Blume–Capel model on the stacked triangular lattice, with J₁, J₂, h and D

The infinite stacked triangular lattice consists of the integer points (x, y, z), with metric R² = x² + xy + y² + 2z². Each site has a spin S = 0 or ±1, and H = Σ J SᵢSⱼ + Σ D Sᵢ² − Σ h Sᵢ, counting each pair once, with couplings labelled by symmetry class.

class | R² | example | pairs per site
1 | 1 | (0,0,0) to (1,0,0) | 3
2 | 2 | (0,0,0) to (0,0,1) | 1

Bound the ground-state energy per site, E₀, for (J₁, J₂, h, D) = (3, 2, 12, 5), (3, 1, 17, 5), (3, 1, 4, −1) and (4, 2, 4, 1).

With spatial averages M = ⟨S⟩, Q = ⟨S²⟩ and C = ⟨SᵢSⱼ⟩, the energy per site is E = 3J₁C₁ + J₂C₂ − hM + DQ. An inequality that holds in every state of a small cluster can be averaged over all the cluster's symmetry images. That makes it a linear constraint on these moments in any configuration, periodic or not. Below, a, b, c, … are the values on a cluster's sites, in order, and brackets give the classes of their pairs. Each step adds a constraint that the last optimum violates, and minimizes E again. The steps were picked from a wider search, with the final certificate known.

For (3, 2, 12, 5), E = −12M + 5Q + 9C₁ + 2C₂. Term by term, E ≥ −23 at the moments (M, Q, C₁, C₂) = (1, 0, −1, −1).
On the site a (0,0,0), the integer N = a has ⟨N⟩ = M and ⟨N²⟩ = Q, so N(N−1) ≥ 0 gives L₁ = −M + Q ≥ 0. It was −1 at the last optimum; now linear programming gives E ≥ −18 at (1, 1, −1, −1).
On (0,0,0), (1,0,0) [in class 1], (a+b)(a+b−1) ≥ 0 gives L₂ = −M + Q + C₁ ≥ 0. It was −1; now E ≥ −9 at (1, 1, 0, −1).
On (0,0,0), (0,0,1) [in class 2], (a+b)(a+b−1) ≥ 0 gives L₃ = −M + Q + C₂ ≥ 0. It was −1; now E ≥ −7 at (1, 1, 0, 0).
On the sites of L₃, (a+b−1)(a+b−2) ≥ 0 gives L₄ = 1 − 3M + Q + C₂ ≥ 0. It was −1; now E ≥ −13/2 at (1/2, 1, −1/2, −1/2).
On the sites of L₃, −a − b + ab ≥ −1 in all 3² states, so L₅ = 1 − 2M + C₂ ≥ 0. It was −1/2; now E ≥ −6 at (0, 1, −1, −1).
On the equilateral triangle a (0,0,0), b (1,0,0), c (0,1,0) [all pairs in class 1], (a+b+c−1)(a+b+c−2) ≥ 0 gives L₆ = 2 − 9M + 3Q + 6C₁ ≥ 0. It was −1; now E ≥ −29/6 at (−1/6, 5/6, −1, −1).
On the sites of L₆, (a+b+c)(a+b+c−1) ≥ 0 gives L₇ = −M + Q + 2C₁ ≥ 0. It was −1; now E ≥ −17/6 at (1/3, 2/3, −1/6, −1/3).
The certificate is E + 17/6 = (1/2)L₃ + (3/2)L₅ + (2/3)L₆ + (5/2)L₇, in which no term is negative. From above, a search of periodic cells suggests S = −1 where 2x − 2y + 3z ≡ 0 mod 6; S = 0 for 1, 5; otherwise S = +1 (6-site cell). Per cell SᵢSⱼ sums to −3 over 18 and −2 over 6 pairs, which matches the optimum, so E₀ = −17/6.
Relative to the ordering energy (a uniformly random configuration’s energy minus this one’s), 10/3 + 17/6 = 37/6, the gap went 327%, 246%, 100%, 68%, 59%, 51%, 32%, 0, and dropping one constraint reopens it to 2.7% (L₃), 8.1% (L₅), 35% (L₆) or 32% (L₇). As C₂ = −1/3 + L₅ − (1/3)L₆ + L₇, any configuration within ε of E₀ has −1/3 − (1/2)ε ≤ C₂ ≤ −1/3 + (2/3)ε.

For (3, 1, 17, 5), E = −17M + 5Q + 9C₁ + C₂. With L₁ to L₇, E ≥ −5 at (1, 1, 2/3, 1).
On the sites of L₂, (a+b−1)(a+b−2) ≥ 0 gives L₈ = 1 − 3M + Q + C₁ ≥ 0. It was −1/3; now E ≥ −14/3 at (7/9, 1, 1/3, 5/9).
The certificate is E + 14/3 = L₅ + (4/3)L₆ + L₈. Take S = 0 where x − y − z ≡ 0 mod 3; otherwise S = +1 (3-site cell). Per cell SᵢSⱼ sums to 3 over 9 and 1 over 3 pairs, and the moments are (2/3, 2/3, 1/3, 1/3), so E₀ = −14/3.
Relative to the ordering energy, 10/3 + 14/3 = 8, the gap went 4.2%, 0, and dropping one constraint reopens it to 2.8% (L₅), 27% (L₆) or 4.2% (L₈). The simpler choice of S = +1 everywhere has moments (1, 1, 1, 1), so the certificate's nonzero term is L₆ = 2, and it lies (4/3)·2 = 8/3 above the lower bound.

For (3, 1, 4, −1), E = −4M − Q + 9C₁ + C₂. With L₁ to L₈, E ≥ −7 at (−1, 1, −1, −1).
On the sites of L₃, a + b + ab ≥ −1 in all 3² states, so L₉ = 1 + 2M + C₂ ≥ 0. It was −2; now E ≥ −13/2 at (0, 1, −1/2, −1).
On the sites of L₆, ab + ac + bc ≥ −1 in all 3³ states, so L₁₀ = 1 + 3C₁ ≥ 0. It was −1/2; now E ≥ −17/3 at (1/3, 1, −1/3, −1/3).
The certificate is E + 17/3 = L₅ + (2/9)L₆ + (23/9)L₁₀ + (5/3)(1 − Q). Take S = −1 where x − y − z ≡ 0 mod 3; otherwise S = +1 (3-site cell). Per cell SᵢSⱼ sums to −3 over 9 and −1 over 3 pairs, which matches the optimum, so E₀ = −17/3.
Relative to the ordering energy, −2/3 + 17/3 = 5, the gap went 27%, 17%, 0, and dropping one constraint reopens it to 6.7% (L₅) or 17% (L₁₀). Dropping just L₆ costs nothing. For general couplings the multipliers are J₂ on L₅, (h − 2J₂)/9 on L₆, (9J₁ + 4J₂ − 2h)/9 on L₁₀ and (h − 2J₂ − 3D)/3 on (1 − Q). Varying h alone, the proof holds for 2 ≤ h ≤ 31/2. Below 2 the structure is beaten by S = −1 where y + z ≡ 0 mod 2; otherwise S = +1 (2-site cell), with moments (0, 1, −1/3, −1).

For (4, 2, 4, 1), E = −4M + Q + 12C₁ + 2C₂. With L₁ to L₁₀, E ≥ −31/6 at (1/6, 5/6, −1/3, −2/3).
The certificate is E + 31/6 = (1/2)L₃ + (3/2)L₅ + (1/2)L₇ + (11/3)L₁₀. Take S = 0 where 2x − 2y + 3z ≡ 0 mod 6; S = −1 for 4, 5; otherwise S = +1 (6-site cell). Per cell SᵢSⱼ sums to −6 over 18 and −4 over 6 pairs, which matches the optimum, so E₀ = −31/6.
Relative to the ordering energy, 2/3 + 31/6 = 35/6, dropping one constraint reopens the gap to 2.9% (L₃), 8.6% (L₅), 1.4% (L₇) or 31% (L₁₀). For general couplings the multipliers are (2J₂ − h + D)/2 on L₃, (h − D)/2 on L₅, (h + D − 2J₂)/2 on L₇ and (3J₁ + 2J₂ − h − D)/3 on L₁₀. Varying D alone, the proof holds for 0 ≤ D ≤ 4. Below 0 the structure is beaten by S = −1 where x − y − z ≡ 0 mod 3; otherwise S = +1 (3-site cell), with moments (1/3, 1, −1/3, −1/3). Above 4 it is beaten by S = −1 where 2x − 2y + 3z ≡ 0, 1 mod 6; S = +1 for 3, 4; otherwise S = 0 (6-site cell), with moments (0, 2/3, −1/3, −2/3).

The searches whose results were kept took 0.2 s.